79 electrons with spin and two valleys in a two-dimensional parabolic dot

N = 79 electrons with spin and two valleys have H = Σ½(pᵢ² + rᵢ²) + ΣV(rᵢⱼ) on ℝ², in oscillator units, with V = 1/r for each of 3081 pair distances r. E is the ground-state energy.

Bounds are rounded outwards (lower ones down, upper ones up), and the constants in the tangent and Onsager bounds in the safe direction. Gaps come from the printed numbers.

Filling shells gives 4 × 1 + 8 × 2 + 12 × 3 + 16 × 4 + 20 × 5 + 19 × 6 = 334 for V = 0, of which 333 is internal. Keeping fractions x of the internal kinetic energy and y of the trap leaves 333√(xy).

Tangent: convexity in r² gives 1/r ≥ 3/(2 × 4.55) − r²/(2 × 4.55³). Over 3081 pairs that uses 79 × 1/4.55³ ≤ 0.83868 of the trap, so E ≥ 1 + 333√0.16132 + 4621.5/4.55, at least 1150.46.

Pairs: give them 0.2 of the kinetic energy and 0.87 of the trap, as 0.4p²/79 + 0.87r²/158 + 1/r each. Its levels are certified to be at least 0.3428 if even and 0.3431 if odd, and the Young diagram [4¹⁹,3] allows the most even pairs, (3081 − 624)/2 = 1228.5. So E ≥ 1 + 333√(0.8 × 0.13) + 1228.5 × 0.3428 + 1852.5 × 0.3431 ≥ 1165.11. Giving them everything, as Hall and Post do, yields 1147.87.

Onsager: centre a countercharge 79 on the centre of mass, ρ = 0, with surface density ∝ √(5.95² − ρ²). In the plane its potential is at least 59.25π(1 − ρ²/70.805)/5.95, and its self-energy is 1872.3π/5.95. Spreading each electron on a sphere of radius 5.95/√237 costs at most √237/5.95. As field energy is positive, ΣV + 0.88367 × ½Σρᵢ² ≥ 1 × (1482.858 − 204.402) up to rounding, so E ≥ 1 + 333√0.11633 + 1278.456, at least 1393.03.

From above, average the C(24, 19) determinants of least quanta at internal frequency Ω. By relative quanta q, with 1/r in units of √(πΩ/2):
q | pairs | ⟨1/r⟩ | product
0 | 270.2076 | 1 | 270.2076
1 | 597.3369 | 1/2 | 298.6685
2 | 384.4099 | 1/2 | 192.2050
3 | 595.2514 | 3/8 | 223.2193
4 | 309.0362 | 3/8 | 115.8886
5 | 408.3831 | 5/16 | 127.6197
6 | 181.2784 | 5/16 | 56.6495
7 | 200.2514 | 35/128 | 54.7562
8 | 70.5701 | 35/128 | 19.2965
9 | 54.2119 | 63/256 | 13.3412
10 | 10.0631 | 63/256 | 2.4765
The sum is 1374.3286, so the energy is 1 + 166.5(Ω + 1/Ω) + 1722.4655√Ω, and Ω = 0.31 gives E ≤ 1548.74.

Relative to the shift 1548.74 − 334, the gaps are 33% for the tangent, 32% for pairs and 13% for Onsager, so 1393.03 ≤ E ≤ 1548.74.

For other N:
N | free | tangent point | tangent bound | radius | Onsager | Ω | upper
39 | 116 | 3.65 | 356.68 | 4.8 | 408.37 | 0.35 | 475.01
78 | 328 | 4.55 | 1126.59 | 5.95 | 1362.79 | 0.31 | 1516.29
80 | 340 | 4.6 | 1174.50 | 6 | 1423.37 | 0.31 | 1581.47
158 | 942 | 5.7 | 3625.53 | 7.4 | 4573.65 | 0.28 | 4930.01